Magnetization steps of spins 1/2 on a truncated tetrahedron with capped hexagons

All 16 sites have spin s = 1/2. H = Σ J Sᵢ·Sⱼ over 42 bonds:
J = 1 on the path 1–2–…–16, 1–3, 1–5, 1–6, 1–13, 2–10, 2–12, 2–13, 3–5, 3–10, 4–8, 4–9, 4–10, 5–7, 5–8, 6–13, 6–14, 7–14, 7–15, 8–15, 9–11, 9–15, 10–12, 11–15, 11–16, 12–16, 13–16, 14–16
Bound the lowest energy E(S) of each total spin. With M the total Sᶻ, which M are provably the ground state's in H − hM?

Bounds on E(S) are rounded outwards (lower ones down, upper ones up). Gaps, steps and percentages come from the printed numbers.

The polarized state has E(8) = 42×0.25 = 10.5. A magnon Σ uᵢS⁻ᵢ lowers this by ε if εuᵢ = Σⱼ J sⱼ(uᵢ − uⱼ). Here Σⱼ J sⱼ is 2.5 on {1,2,3,4,6,7,8,9,11,12,14,16} and 3 on {5,10,13,15}, which leads to ε(ε − 5/2)²(ε − 7/2)³(ε − 4)(ε³ − (15/2)ε² + 17ε − 11)³ = 0. The largest ε is 4. Magnons are bosons whose hard cores and SᶻSᶻ repulsion (J > 0) only raise the energy, so E(8 − k) ≥ 10.5 − 4k, and ε is the saturation field. A mode with this ε has u = 1 on {1,2,3,4,6,7,8,9,11,12,14,16} and −3 on {5,10,13,15}.

For S = 4, split H − (27/8)M into solvable pieces and their symmetry images, whose minima add up to a lower bound. S(A) sums the spins on the sites A, and a ⊗ b → c gives the sizes of two spins and of their sum. M′ is a piece's own M:
  (1/4) S₅·S(1,3,4,6,7,8) is least at 1/2 ⊗ 3 → 5/2: (1/4)×(−2) = −1/2 [4 images]
  (3/8) S(1,2,3)² − (9/8)M′ is least at spin 1/2: (3/8)×(3/4) − (9/8)×(1/2) = −9/32; likewise S(4,8,9)², S(6,7,14)² and S(11,12,16)²
  (1/8) S(1,2,13)² − (3/8)M′ is least at spin 1/2: (1/8)×(3/4) − (3/8)×(1/2) = −3/32 [12 images]
  (1/4) S(1,5,6)² − (3/4)M′ is least at spin 1/2: (1/4)×(3/4) − (3/4)×(1/2) = −3/16 [12 images]
Bonds in several pieces get their full J: 3/4 + 1/4 = 1 on 1–2; 1/2 + 2×1/4 = 1 on 1–5; 2×1/2 = 1 on 1–6 (and bonds equivalent by symmetry). The pieces' fields total 9/8 + 2×3/4 + 2×3/8 = 27/8 on 1, 2, 3, 4, 6, 7, 8, 9, 11, 12, 14, 16; 3×3/4 + 3×3/8 = 27/8 on 5, 10, 13, 15. Subtract the squares' s(s+1) terms, 27/2. The sum is −4×1/2 − 4×9/32 − 12×3/32 − 12×3/16 − 27/2 = −20, so at M = S, E(S) ≥ −20 + (27/8)S.

A moment bound minimizes ⟨H⟩ requiring only ⟨O†O⟩ ≥ 0 for spin polynomials O of a given degree, and that S² acts as S(S+1) in the moments used. From degree 2 it also uses two facts about a sector's lowest state: ⟨[H, Sᵢ·Sⱼ×Sₖ]⟩ = 0, and ⟨[O, [H, O]]⟩ ≥ 0 for O = Σ c Sᵢ·Sⱼ. At S = 4 the sizes are 9 (<0.1 s) and 269 (0.7 s) moments. Certified bounds on E(S), with the pieces retuned for each S:
S | multiplets | magnons ≥ | pieces ≥ | degree 1 ≥ | degree 2 ≥ | trial ≤
7 | 15 | 6.500 | 6.132 | −2.501 | 6.340 | 6.500
6 | 104 | 2.500 | 1.764 | −5.621 | 2.427 | 2.691
5 | 440 | −1.500 | −2.603 | −7.832 | −0.987 | −0.781
4 | 1260 | −5.500 | −6.500 | −9.625 | −3.768 | −3.646
3 | 2548 | −9.500 | −9.750 | −11.001 | −5.731 | −5.127
2 | 3640 | −13.500 | −10.500 | −11.958 | −7.224 | −6.445
1 | 3432 | −17.500 | −10.500 | −12.492 | −8.217 | −7.538
0 | 1430 | −21.500 | −10.500 | −12.501 | −8.641 | −8.070

Relative to the spectrum's width, about 10.5 + 8.07 = 18.57, the worst gaps to the trial energies are 72% for magnons (at S = 0), 25% for pieces (at S = 3), 48% for degree 1 (at S = 7) and 4.2% for degree 2 (at S = 2).

M = S is lowest wherever its trial energy − hS is below the lower bound − hS′ of every other spin S′. That proves these steps below saturation:
  M = 4 between h = −3.646 + 5.731 = 2.085 and −0.987 + 3.646 = 2.659
  M = 5 between h = −0.781 + 3.768 = 2.987 and 2.5 + 0.781 = 3.281
  M = 6 between h = 2.691 + 0.987 = 3.678 and 6.5 − 2.691 = 3.809
The widest of these, at 1/2 of the full M, spans 14% of the saturation field. The table leaves M = 0, 1, 2, 3 and 7 undecided.